Raising a lower bound one three-body moment at a time: 4 electrons in 4 orbitals of formaldonitrone with its C–H5 bond stretched to 1.95 Å

Formaldonitrone (CH₃NO, SMILES C=[NH+][O-]), with its C–H5 bond stretched from 1.07 to 1.95 Å. Bond lengths in Å: C–N 1.29; N–O 1.24. We keep 4 electrons in 4 localized RHF/6-31G* orbitals, and freeze the other 20. Filled in the mean field: 1 = σ(C–H5), 2 = π(C–N). Empty: 3 = π*(C–N–O), 4 = σ*(C–H5).

Let a_p and b_p remove an up and a down electron from orbital p, and E_pq = a_p†a_q + b_p†b_q. Then H = Σ h_pq E_pq + ½ Σ (pq|rs) (E_pq E_rs − δ_qr E_ps) is defined by these rounded integrals, with h_pq = h_qp and (pq|rs) = (qp|rs) = (rs|pq). Any others are set to zero. That can drop small repulsion integrals, apart from their mean field, which we add to h. With that and the rounding, this H is only a model of the active space. Energies are in millihartree.
h11 = −1570, h22 = −1664, h33 = −1263, h44 = −1343, h14 = −201, h23 = −65
(11|11) = 483, (11|22) = 311, (11|33) = 313, (11|44) = 487, (22|22) = 517, (22|33) = 488, (22|44) = 327, (33|33) = 495, (33|44) = 331, (44|44) = 526
(12|12) = 11, (13|13) = 14, (14|14) = 168, (23|23) = 141, (24|24) = 10, (34|34) = 14
(11|14) = 9, (11|23) = 63, (22|14) = 101, (22|23) = −49, (33|14) = 105, (33|23) = −35, (44|14) = −2, (44|23) = 66
(12|13) = 12, (12|24) = 9, (12|34) = 11, (13|24) = 10, (13|34) = 13, (14|23) = 35, (24|34) = 10

E₀ is the lowest energy of this finite-basis H for N↑ = 2 up and N↓ = 2 down electrons. Write u_p = a_p†a_p and d_p = b_p†b_p for the occupations. ⟨H⟩ is linear in the moments, the expectation values of normal-ordered products, which make up the reduced density matrices (RDMs). As H is real, we can take the state to be real, so that a product and its adjoint have the same moment. We also average every state over exchanging up and down, so that ⟨d1⟩ = ⟨u1⟩ and so on. Minimizing ⟨H⟩ over all values of the moments that meet a chosen set of necessary conditions is a semidefinite program, and gives a lower bound (the variational 2-RDM method, or bootstrap).

The N-representability conditions that we impose are:
- Sum rules: ⟨(N↑ − 2)X⟩ = ⟨(N↓ − 2)X⟩ = 0, where X is 1, a_p†a_q or b_p†b_q.
- Products of occupations have the moments of some probability distribution over determinants. Any other moment has the box bounds ±0.5.
- The square O†O has ⟨O†O⟩ ≥ 0 for every real combination O of the operators in a chosen basis, so that their moment matrix ⟨A†B⟩ is positive semidefinite. It has a block for each way of changing N↑ and N↓, up to exchanging them: a†a (with b†b and 1), a†b, aa, ba, a†a†, a†b†, a and a†. Complete blocks give the P (pair), Q (hole pair) and G (particle–hole) conditions.

This H is small enough to diagonalize, so we do that first. To make a trial state, we take the main kets of the exact lowest state, and optimize and round their amplitudes. This trial state, which we don't normalize, gives an upper bound. In its kets, pq creates the singlet pair a_p†b_q† + a_q†b_p†, and pp creates a_p†b_p†.
ψ = 200|11 22⟩ − 55|22 44⟩ − 35|11 33⟩ + 10|33 44⟩ + 7|12 34⟩ − 2|22 33⟩
Its energy is U ≈ −4319.615, and its correlation energy, counted from its first ket, is 74. The orbitals hold 1.86, 1.94, 0.06 and 0.14 electrons. By the gap we mean U minus the lower bound, and by a gain or loss a rise or fall of the lower bound.

Let T be a product that moves one or two electrons, and let Π project on a pattern of occupations of some spin orbitals that T leaves alone, its spectators. The Cauchy–Schwarz inequality gives |⟨ΠT⟩| ≤ √(⟨ΠT†T⟩⟨ΠTT†⟩), which is the condition from a 2×2 moment matrix. For T = a1†a2, say, T†T = u2(1 − u1) and TT† = u1(1 − u2). So the right side has the probabilities of the determinants that ΠT acts on and leads to, and our distribution gives both. With one spectator for a T that moves two electrons, or two for a T that moves one, the left sides for all the patterns share a single new three-body moment z: the average of T times the spectators' occupations. Each confines z to an interval, and if the intervals don't meet, the minimizer is ruled out.

We start with these operators in the basis:
Complete blocks: a†a, a†b
We also impose all these inequalities whose left sides have only one- and two-body moments: those with no spectator, and with one for a T that moves one electron, leaving out any whose ΠT vanishes on every determinant. The bound is then −4326.19.

At each step we add one three-body moment with its inequalities. A candidate's conflict is the highest lower end of its intervals minus the lowest upper end, which is never positive in a true state. We work it out for every new moment whose patterns can all occur. Where it is positive, we shortlist the moments with the largest conflicts, the best by a cheap score that uses ψ, and a few at random. We try each candidate by solving again, and keep the best. Those that we show or work through are picked afterwards: the winner, and a random sample of the others. Choices are made before rounding, and ties or very near ties are broken arbitrarily. Gains, losses and computed bounds follow from the rounded gaps, so a very small gain or loss shows as zero. Moments, matrix entries, weights and other diagnostics are each rounded from unrounded values, so they can disagree in the last digits, or show as zero when small. Numbers are computed in floating point unless they are called proved. Proved bounds are rounded outwards, and the windows between them come from the printed numbers, as do percentages. By the minimizer we mean the optimal moments, taken near their analytic centre if they aren't unique.

Step 1. The gap is 6.57. We try 15 candidates, and show 7.
The off-diagonal moments that lower the minimizer's energy most, relative to ψ, are ⟨a2†b2†b3a3⟩ = −0.191 (−0.169 in ψ; coefficient 282 in ⟨H⟩, counting every term with this moment), ⟨a1†b1†b3a3⟩ = −0.16 (−0.01 in ψ; coefficient 28 in ⟨H⟩), ⟨a2†b2†b4a4⟩ = −0.16 (0.00 in ψ; coefficient 20 in ⟨H⟩) and ⟨d2a1†a4⟩ = −0.004 (0.000 in ψ; coefficient 404 in ⟨H⟩).
The minimizer's likeliest determinants, leaving out mirror images, have these probabilities (and in ψ): u1u2d1d2 0.92 (0.90), u2u4d2d4 0.039 (0.068), u3u4d3d4 0.033 (0.0022), u1u3d1d3 0.0049 (0.027).
(a) Take T = a1†b1†b3a3 and z = ⟨u2T⟩. The minimizer has ⟨T⟩ = −0.161 (−0.01 in ψ; coefficient 28 in ⟨H⟩).
For u2 = 1, |z| ≤ √(0 × 0.92) = 0.000.
For u2 = 0, |⟨T⟩ − z| ≤ √(0.033 × 0) = 0.000, so −0.161 ≤ z ≤ −0.161.
The conflict is 0.161, and adding z gains 2.77.
(b) Take T = a1†b1†b4a4 and z = ⟨u3T⟩. The minimizer has ⟨T⟩ = −0.258 (−0.2548 in ψ; coefficient 336 in ⟨H⟩).
For u3 = 1, |z| ≤ √(0.033 × 0.0049) = 0.013.
For u3 = 0, |⟨T⟩ − z| ≤ √(0.0385 × 0.923) = 0.189, so −0.447 ≤ z ≤ −0.069.
The conflict is 0.056, and adding z gains 2.74.
Other candidates:
T | spectators | conflict | gain
a1†b1†b3a3 | u4 | 0.16 | 2.77
a1†b2†b3a4 | u2 | 0.0078 | 0.01
a1†b2†b3a4 | u3 | 0.0078 | 0.01
a2†b2†b3a3 | u4 | 0.088 | 2.63
a2†b2†b4a4 | u3 | 0.16 | 1.98
We keep T = a1†b1†b3a3 with spectator u2.

Step 2. The gap is 3.80. We try 14 candidates, and show 6.
(a) Take T = a1†b2†b3a4 and z = ⟨u3T⟩. The minimizer has ⟨T⟩ = −0.035 (−0.0330 in ψ; coefficient 140 in ⟨H⟩).
For u3 = 1, |z| ≤ √(0.016 × 0.000050) = 0.001.
For u3 = 0, |⟨T⟩ − z| ≤ √(0.000017 × 0.91) = 0.004, so −0.039 ≤ z ≤ −0.031.
The conflict is 0.030, and adding z gains 0.33.
(b) Take T = a2†b2†b4a4 and z = ⟨u1T⟩. The minimizer has ⟨T⟩ = −0.109 (0.00 in ψ; coefficient 20 in ⟨H⟩).
For u1 = 1, |z| ≤ √(0 × 0.91) = 0.000.
For u1 = 0, |⟨T⟩ − z| ≤ √(0.016 × 0) = 0.000, so −0.109 ≤ z ≤ −0.109.
The conflict is 0.109, and adding z gains 1.07.
Other candidates:
T | spectators | conflict | gain
a1†b2†b3a4 | u2 | 0.031 | 0.33
a1†b2†b3a4 | d1 | 0.029 | 0.24
a1†b2†b4a3 | d1 | 0.025 | 0.34
a2†b2†b4a4 | u3 | 0.11 | 1.07
We keep T = a2†b2†b4a4 with spectator u1.

Step 3. The gap is 2.734. We try 13 candidates, and show 7.
Off the diagonal, the energy is lowered most by ⟨a1†b2†b3a4⟩ = −0.044 (−0.033 in ψ; coefficient 140 in ⟨H⟩), ⟨a2†b2†b3a3⟩ = −0.175 (−0.169 in ψ; coefficient 282 in ⟨H⟩), ⟨d2a1†a4⟩ = −0.0035 (0.0000 in ψ; coefficient 404 in ⟨H⟩) and ⟨u2a1†a4⟩ = −0.004 (0.000 in ψ; coefficient 368 in ⟨H⟩).
(a) Take T = a1†b2†b3a4 and z = ⟨u2T⟩. The minimizer has ⟨T⟩ = −0.044 (−0.033 in ψ; coefficient 140 in ⟨H⟩).
For u2 = 1, |z| ≤ √(0 × 0.90) = 0.000.
For u2 = 0, |⟨T⟩ − z| ≤ √(0.0036 × 0.000021) = 0.000, so −0.044 ≤ z ≤ −0.044.
The conflict is 0.044, and adding z gains 0.626.
(b) Take T = a1†b2†b3a4 and z = ⟨d4T⟩. The minimizer has ⟨T⟩ = −0.044 (−0.033 in ψ; coefficient 140 in ⟨H⟩).
For d4 = 1, |z| ≤ √(0.0036 × 0.000070) = 0.001.
For d4 = 0, |⟨T⟩ − z| ≤ √(0 × 0.90) = 0.000, so −0.044 ≤ z ≤ −0.044.
The conflict is 0.043, and adding z gains 0.433.
Other candidates:
T | spectators | conflict | gain
a1†a3†a4a2 | d1 | 0.018 | 0.570
a1†a3†a4a2 | d2 | 0.018 | 0.659
a1†a3†a4a2 | d3 | 0.018 | 0.659
a1†a3†a4a2 | d4 | 0.018 | 0.570
a1†b2†b3a4 | d1 | 0.044 | 0.433
We keep T = a1†a3†a4a2 with spectator d2.

Step 4. The gap is 2.075. We try 14 candidates, and show 11.
The minimizer's likeliest determinants, leaving out mirror images, have these probabilities (and in ψ): u1u2d1d2 0.89 (0.90), u2u4d2d4 0.071 (0.068), u1u3d1d3 0.031 (0.027), u3u4d3d4 0.0010 (0.0022), u1u3d2d4 0.0007 (0.0011), u2u3d3d4 0.0004 (0.0000), u1u4d2d3 0.0002 (0.0011).
(a) Take T = a1†a4 and z = ⟨d1d2T⟩. The minimizer has ⟨T⟩ = −0.0078 (0.000 in ψ; coefficient −804 in ⟨H⟩), ⟨d1T⟩ = −0.0107 (0.000 in ψ; coefficient 36 in ⟨H⟩) and ⟨d2T⟩ = −0.0071 (0.000 in ψ; coefficient 404 in ⟨H⟩).
For d1 = 1 and d2 = 1, |z| ≤ √(0 × 0.89) = 0.0000.
For d1 = 1 and d2 = 0, |⟨d1T⟩ − z| ≤ √(0.00094 × 0.0308) = 0.0054, so −0.0161 ≤ z ≤ −0.0053.
For d1 = 0 and d2 = 1, |⟨d2T⟩ − z| ≤ √(0.0714 × 0.00075) = 0.0073, so −0.0144 ≤ z ≤ 0.0002.
For d1 = 0 and d2 = 0, |⟨T⟩ − ⟨d1T⟩ − ⟨d2T⟩ + z| ≤ √(0.0010 × 0) = 0.0000, so −0.0100 ≤ z ≤ −0.0100.
The conflict is 0.0100, and adding z gains 0.014.
(b) Take T = a3†b3†b4a4 and z = ⟨u1T⟩. The minimizer has ⟨T⟩ = −0.026 (0.002 in ψ; coefficient 28 in ⟨H⟩).
For u1 = 1, |z| ≤ √(0.000034 × 0.031) = 0.001.
For u1 = 0, |⟨T⟩ − z| ≤ √(0.071 × 0.000017) = 0.001, so −0.027 ≤ z ≤ −0.025.
The conflict is 0.024, and adding z gains 0.232.
Other candidates:
T | spectators | conflict | gain
a1†a4 | u2, d4 | 0.0023 | 0.008
a1†a4 | d3, d4 | 0.010 | 0.014
a1†b1†b2a2 | u3 | 0.015 | 0.074
a1†b1†b2a2 | u4 | 0.015 | 0.074
a1†b1†b4a4 | u2 | 0.00053 | 0.007
a1†b2†b4a3 | u2 | 0.0074 | 0.051
a1†b2†b4a3 | d1 | 0.011 | 0.087
a1†b2†b4a3 | d3 | 0.011 | 0.087
a3†b3†b4a4 | u2 | 0.024 | 0.232
We keep T = a3†b3†b4a4 with spectator u1.

Step 5. The gap is 1.843. We try 14 candidates, and show 8.
(a) Take T = a1†a4 and z = ⟨d3d4T⟩. The minimizer has ⟨T⟩ = −0.0076 (0.000 in ψ; coefficient −804 in ⟨H⟩), ⟨d3T⟩ = −0.0009 (0.0000 in ψ; coefficient 420 in ⟨H⟩) and ⟨d4T⟩ = 0.0033 (0.0000 in ψ; coefficient −8 in ⟨H⟩).
For d3 = 1 and d4 = 1, |z| ≤ √(0.0010 × 0) = 0.0000.
For d3 = 1 and d4 = 0, |⟨d3T⟩ − z| ≤ √(0.00128 × 0.0302) = 0.0062, so −0.0071 ≤ z ≤ 0.0053.
For d3 = 0 and d4 = 1, |⟨d4T⟩ − z| ≤ √(0.0704 × 0.00095) = 0.0082, so −0.0049 ≤ z ≤ 0.0115.
For d3 = 0 and d4 = 0, |⟨T⟩ − ⟨d3T⟩ − ⟨d4T⟩ + z| ≤ √(0 × 0.89) = 0.0000, so 0.0100 ≤ z ≤ 0.0100.
The conflict is 0.0100, and adding z gains 0.015.
(b) Take T = a1†b1†b2a2 and z = ⟨u3T⟩. The minimizer has ⟨T⟩ = −0.025 (0.002 in ψ; coefficient 22 in ⟨H⟩).
For u3 = 1, |z| ≤ √(0.000086 × 0.030) = 0.002.
For u3 = 0, |⟨T⟩ − z| ≤ √(0.070 × 0.00014) = 0.003, so −0.028 ≤ z ≤ −0.022.
The conflict is 0.020, and adding z gains 0.156.
Other candidates:
T | spectators | conflict | gain
a1†a4 | u2, d4 | 0.0022 | 0.009
a1†a4 | d1, d2 | 0.010 | 0.015
a1†b1†b2a2 | u4 | 0.020 | 0.156
a1†b1†b3a2 | u4 | 0.00025 | 0.000
a1†b2†b3a4 | d4 | 0.0030 | 0.031
a1†b2†b4a3 | u2 | 0.0062 | 0.075
We keep T = a1†b1†b2a2 with spectator u3.

Step 6. The gap is 1.687. We try 14 candidates, and show 7.
(a) Take T = a2†a3 and z = ⟨d1d2T⟩. The minimizer has ⟨T⟩ = 0.0074 (0.000 in ψ; coefficient −260 in ⟨H⟩), ⟨d1T⟩ = 0.0074 (0.000 in ψ; coefficient 252 in ⟨H⟩) and ⟨d2T⟩ = 0.0094 (0.000 in ψ; coefficient −196 in ⟨H⟩).
For d1 = 1 and d2 = 1, |z| ≤ √(0.0000225 × 0.89) = 0.0045.
For d1 = 1 and d2 = 0, |⟨d1T⟩ − z| ≤ √(0.0292 × 0.00142) = 0.0064, so 0.0010 ≤ z ≤ 0.0138.
For d1 = 0 and d2 = 1, |⟨d2T⟩ − z| ≤ √(0.00161 × 0.0693) = 0.0106, so −0.0012 ≤ z ≤ 0.0200.
For d1 = 0 and d2 = 0, |⟨T⟩ − ⟨d1T⟩ − ⟨d2T⟩ + z| ≤ √(0.0016 × 0) = 0.0000, so 0.0094 ≤ z ≤ 0.0094.
The conflict is 0.0049, and adding z gains 0.002.
(b) Take T = a1†b4†b2a2 and z = ⟨u3T⟩. The minimizer has ⟨T⟩ = −0.00034 (0.00000 in ψ; coefficient 36 in ⟨H⟩).
For u3 = 1, |z| ≤ √(0.00034 × 0) = 0.00000.
For u3 = 0, |⟨T⟩ − z| ≤ √(0 × 0.00035) = 0.00000, so −0.00034 ≤ z ≤ −0.00034.
The conflict is 0.00034, and adding z gains 0.009.
Other candidates:
T | spectators | conflict | gain
a1†a4 | u2, d1 | 0.0033 | 0.010
a1†a4 | d1, d2 | 0.011 | 0.019
a2†a3 | d3, d4 | 0.0050 | 0.002
a1†b2†b4a3 | u2 | 0.0086 | 0.101
a1†b2†b4a3 | d1 | 0.012 | 0.127
We keep T = a1†b2†b4a3 with spectator d1.

Step 7. The gap is 1.560. We try 13 candidates, and show 7.
The minimizer's likeliest determinants, leaving out mirror images, have these probabilities (and in ψ): u1u2d1d2 0.89 (0.90), u2u4d2d4 0.068 (0.068), u1u3d1d3 0.028 (0.027), u3u4d3d4 0.0019 (0.0022), u1u3d2d4 0.0014 (0.0011), u1u4d2d3 0.0010 (0.0011), u2u3d2d3 0.0006 (0.0001).
Take T = a1†b2†b4a3 and z = ⟨u2T⟩. The minimizer has ⟨T⟩ = −0.0350 (−0.0330 in ψ; coefficient 40 in ⟨H⟩).
For u2 = 1, |z| ≤ √(0.000985 × 0.895) = 0.0297.
For u2 = 0, |⟨T⟩ − z| ≤ √(0.0022 × 0.00099) = 0.0015, so −0.0365 ≤ z ≤ −0.0335.
The conflict is 0.0038, and adding z gains 0.036.
Other candidates:
T | spectators | conflict | gain
a1†a4 | u2, d1 | 0.0014 | 0.004
a1†a4 | u3, d1 | 0.0014 | 0.004
a1†a4 | d2, d4 | 0.012 | 0.021
a2†a3 | u4, d4 | 0.00030 | 0.003
a1†b2†b3a4 | u2 | 0.0026 | 0.014
a1†b2†b3a4 | u3 | 0.0026 | 0.014
We keep T = a1†b2†b4a3 with spectator u2.

With 7 three-body moments, the bound is −4321.139 and the gap is 1.524. We stop here, because our limited search finds no candidate that gains much, though a wider one might. This is what each of the earlier moments is now worth:
T | spectators | gain when added | loss if removed now
a1†b1†b3a3 | u2 | 2.77 | 2.42
a2†b2†b4a4 | u1 | 1.07 | 1.51
a1†a3†a4a2 | d2 | 0.659 | 0.301
a3†b3†b4a4 | u1 | 0.232 | 0.307
a1†b1†b2a2 | u3 | 0.156 | 0.172
a1†b2†b4a3 | d1 | 0.127 | 0.062
Adding all the 233 other such moments whose patterns can all occur would leave a gap of 1.164.
For comparison, complete P, Q and G conditions with our distribution over determinants but none of these inequalities would leave a gap of 2.289. Adding the T1 and T2 conditions as well, ⟨O†O + OO†⟩ ≥ 0 for every cubic O, would leave 0.160.

The sum-of-squares certificate for the conditions that we chose, rounded to rational numbers and verified in exact arithmetic, proves E₀ ≥ −4321.140.

With the trial state, we have proved −4321.140 ≤ E₀ ≤ −4319.615, a window of 1.525, or 2.1% of ψ's correlation energy. Our earlier diagonalization gave E₀ ≈ −4319.741, so the lower bound is off by 1.399 and the upper by 0.126.